A particle in a polyiamond of nine triangles

▲A ▼B ▲C ··
▼D ▲E ▼F ▲G
▲H ▼I ·· ··

These equilateral triangles of side 1 are joined along their common edges. Bound the lowest eigenvalue λ₁ of the continuum −∇² with hard walls. Is the uncorrected Crouzeix–Raviart level a lower bound?

Bounds are rounded outwards (lower ones down, upper ones up), and the tabulated levels μ are rounded down. Gaps and percentages come from the printed numbers.

The area is 9√3/4, so Faber–Krahn gives λ₁ ≥ 4.662. Along the three lattice directions, chord lengths ℓ are at most (3, 2, 2) in C, E and F; (2, 2, 2) in A, B and D; (3, 2, 1) in I. Each chord costs at least π²/ℓ², |∇ψ|² is 2/3 of the three squared derivatives' sum, and no triangle, listed or not, has a smaller Σ1/ℓ² than the first, so λ₁ ≥ (2π²/3)(1/9 + 1/4 + 1/4) ≥ 4.020.

Crouzeix–Raviart functions are linear on each triangle and match only at edge midpoints. Their lowest level μ obeys μu = 16u − 4s, where s sums u over the other edges of an edge's two triangles. By Collatz–Wielandt, the largest s/u for any positive u on the 9 inner edges bounds μ from below:

edge | u | s | s/u ≤
AB | 24 | 34 + 33 = 67 | 2.792
AD | 34 | 24 + 71 = 95 | 2.795
BC | 33 | 24 + 67 = 91 | 2.758
CF | 67 | 33 + 95 + 58 = 186 | 2.777
DE | 71 | 34 + 95 + 69 = 198 | 2.789
EF | 95 | 67 + 71 + 69 + 58 = 265 | 2.790
EI | 69 | 71 + 95 + 25 = 191 | 2.769
FG | 58 | 67 + 95 = 162 | 2.794
HI | 25 | 69 | 2.760

So μ ≥ 16 − 4×95/34 = 82/17, from AD. Liu's bound 1/λ₁ ≤ 1/μ + (0.1893h)² allows for what such functions miss on triangles of side h. With h = 1 it gives λ₁ ≥ 4.112. From above, take a continuous piecewise linear ψ with these values on the lattice with h = 1/2, where dots lie on the wall:

     ·   ·   ·
   ·  11  11   ·
 ·  11  20  14   ·
   ·  14  16   8   ·
     ·   8   ·   ·   ·
   ·   2   ·
 ·   ·   ·

With Σψ² = 1543 and Σψψ′ = 3034 over neighbouring pairs, λ₁ ≤ 32(4629 − 3034)/(4629 + 3034) ≤ 6.661. On finer meshes, the same two methods give:

h | edges | μ | lower | upper | gap/upper | time
1/2 | 45 | 5.597 | 5.329 | 6.654 | 20% | 8 ms
1/4 | 198 | 5.824 | 5.749 | 6.133 | 6.3% | 20 ms
1/8 | 828 | 5.8977 | 5.878 | 5.989 | 1.9% | 30 ms
1/16 | 3384 | 5.92084 | 5.9159 | 5.9486 | 0.55% | 0.2 s (also bounding λ₂ to λ₅)

Given λ₂ ≥ 13.3 from the last mesh, Lehmann–Goerisch with 957 quartic functions narrows this to 5.931810 ≤ λ₁ ≤ 5.931879.

At h = 1, μ ≈ 4.868. With λ₁ ≈ 5.9318, and from h = 1 to 1/16, μ/λ₁ − 1 is −18%, −5.6%, −1.8%, −0.57% and −0.18%. So μ isn't seen to exceed λ₁ on these meshes, though only Liu's term guarantees a bound. That term accounts for 44% of the slack at h = 1/2 and 31% at 1/16.